Two protons and four neutrons in the 0f7/2 shell with pairing and a quadrupole force: bounds on the lowest I = 4, T = 1 level

Two protons and four neutrons occupy one j = 7/2 orbit, a finite basis of 16 states, as in the simplest model of ⁴⁶Ti on a ⁴⁰Ca core. In MeV,
H = −5 n₀ − 0.81 n₁ − 0.47 n₂ − 0.05 n₃ + 0.33 n₄ + 0.52 n₅ + 0.33 n₆ − 0.47 n₇,
where n_J counts the pairs of angular momentum J = 0, …, 7 (isospin 1 for even J, 0 for odd). The pair energies are those of a quadrupole–quadrupole attraction, rounded, with a further 4 MeV of attraction for J = 0. Bound E, the lowest of the 17 levels with total spin I = 4 and isospin T = 1.

Bounds are rounded outwards (lower ones down, upper ones up), and the certificate's collected terms down. Gaps and percentages come from the printed numbers.

⟨H⟩ depends only on the mean n_J ≥ 0, so minimizing it under any conditions that every state obeys bounds E from below. There are 6·5/2 = 15 pairs, so E ≥ 15·(−5) = −75. Written as a sum over pairs, T² fixes Y = n₀ + n₂ + n₄ + n₆ at T(T + 1)/2 + 3·6·4/8 = 10. Likewise I² fixes X = 2 n₁ + 6 n₂ + 12 n₃ + 20 n₄ + 30 n₅ + 42 n₆ + 56 n₇ at I(I + 1) + 6·4·j(j + 1) = 20 + 378 = 398. These sum rules give −37.38, at n₀ = 151/21, n₆ = 59/21 and n₇ = 5.

The square of the rank-k multipole operator (k = 2, …, 7) can't be negative. Recoupled into pairs, it is G_k = 6 + 2 Σ R_k(J) n_J ≥ 0, with R_k(J) = −8(−1)^J{7/2 7/2 J; 7/2 7/2 k} (a 6j symbol). The isovector one (k ≥ 1) is G′_k = 18 + 2 (Σ_(J even) − 3 Σ_(J odd)) R_k(J) n_J ≥ 0. The SO(5) quasi-spin Casimir gives n₀ = [(6 − v)(16 − v)/4 + t(t + 1) − 2]/8 at seniority v and reduced isospin t. State counting allows (v, t) = (2, 1), (4, 2), (4, 1), (4, 0) and (6, 1), with n₀ = 7/4, 5/4, 3/4, 1/2 and 0, so n₀ ≤ 7/4.

Of these 14 inequalities the minimum violates six. Each step imposes the violated one that raises the bound most. Only the closest runners-up are named, and bounds come from the unrounded minima.
1. Imposing n₀ ≤ 7/4 gives E ≥ −13.46, at n₀ = 7/4, n₂ = 457/72, n₆ = 137/72 and n₇ = 5. In its place, G₇ (which was −8.4) would give −24.12, G₅ (which was −8.9) would give −25.37 and G₃ (which was −9.2) would give −26.79.
2. G′₁ = 18 − (126 n₀ − 354 n₁ + 102 n₂ − 234 n₃ + 46 n₄ − 18 n₅ − 42 n₆ + 294 n₇)/63 is −17.8 there. Imposing G′₁ ≥ 0 gives E ≥ −12.34, at n₀ = 7/4, n₁ ≈ 1.30, n₂ = 211/48, n₆ = 185/48 and n₇ ≈ 3.70. In its place, G₇ (which was −3.4) would give −12.46.
3. G₃ = 6 − (462 n₀ + 286 n₁ + 22 n₂ − 186 n₃ − 202 n₄ + 6 n₅ + 238 n₆ − 98 n₇)/231 is −1.93 there. Imposing G₃ ≥ 0 gives E ≥ −11.63, at n₀ = 7/4, n₁ ≈ 1.301, n₂ ≈ 3.511, n₄ ≈ 1.448, n₆ ≈ 3.291 and n₇ ≈ 3.699.
Now all 14 hold. For a certificate, subtract the conditions with rounded multipliers, collect terms, and give all 15 pairs the lowest coefficient:
H ≥ H − 3.64 (7/4 − n₀) − 0.145 G′₁ − 0.367 G₃ − 0.878 (Y − 10) − 0.0226 (X − 398)
≥ 6.5928 − 1.2140 n₀ − 1.2156 n₁ − 1.2139 n₂ − 1.1553 n₃ − 1.2151 n₄ − 0.1899 n₅ − 1.2158 n₆ − 1.2147 n₇
≥ 6.5928 − 15·1.2158 ≥ −11.65. The unrounded certificate, which isn't printed, proves the stronger −11.63.
Leaving out one group at a time, the linear program falls to −15.02 without seniority, to −12.34 without the odd-rank G_k and to −12.15 without the G′_k, and can spare the even-rank G_k.

Trial states in this sector bound E from above. One of greatest G₂, with n_J ≈ 1.02, 0.82, 3.36, 0.89, 2.09, 0.33, 3.53, 2.96, gives E ≤ −6.75. The best I = 4, T = 1 vector in 119 determinants (30 ms), with n_J ≈ 1.67, 0.51, 1.73, 1.17, 3.10, 0.88, 3.50, 2.45, gives E ≤ −8.14. The best vector's excess of 3.51 MeV over −11.65 comes from the certificate's terms (multiplier times value in the unrounded state), led by 0.145·7.93 for G′₁ (33%), 0.367·2.93 for G₃ (31%), 1.0259·0.877 for n₅ (26%), 3.64·0.0805 for (7/4 − n₀) (8%) and 0.0605·1.17 for n₃ (2%).

For O of the form a†a†a† (T1) or a†a†a (T2), the three-body terms of O†O + OO† ≥ 0 cancel, which leaves 37 matrix conditions on the n_J, of size ≤ 8. Step 3 violates twelve, above all T2 at rank 9/2 and isospin 1/2. That one implies −33 n₀ + 113 n₁ − 28 n₂ + 164 n₃ + 2 n₄ + 69 n₅ + 28 n₆ − 55 n₇ ≥ 0, where step 3 has −117, and this cut alone gives −11.29. With all 37, a minimum (uncertified) has n_J ≈ 1.75, 0.87, 2.92, 0.74, 1.76, 0.20, 3.57, 3.19.
conditions | E ≥ | gap | time
sum rules | −37.38 | 388% | <1 ms
linear program | −11.63 | 46% | 2 ms
+ T1 | −11.61 | 46% | 30 ms
+ T2 | −10.51 | 31% | 80 ms
Gaps to the upper bound are shares of the 7.54 MeV of binding below −0.60, the mean energy of all T = 1 states. So −10.51 ≤ E ≤ −8.14 MeV, with the lower bound from the T2 row, whose own certificate isn't printed.

Nearby spins have these numbers of levels, two lower bounds and upper bound.
I | levels | linear program | + T1, T2 | E ≤
0 | 5 | −15.71 | −13.47 | −13.35
1 | 4 | −8.27 | −6.78 | −4.39
2 | 13 | −11.95 | −10.88 | −9.52
3 | 11 | −8.09 | −6.62 | −4.33
4 | 17 | −11.63 | −10.51 | −8.14
5 | 13 | −9.59 | −8.39 | −5.72
6 | 16 | −11.14 | −9.87 | −8.07
7 | 11 | −7.18 | −5.70 | −3.36
The lowest T = 1 level lies at or below −13.35. Run on all 15 possible spins, listed or not, the linear program proves that it has I = 0, the least bound among the rest being −11.95 at I = 2.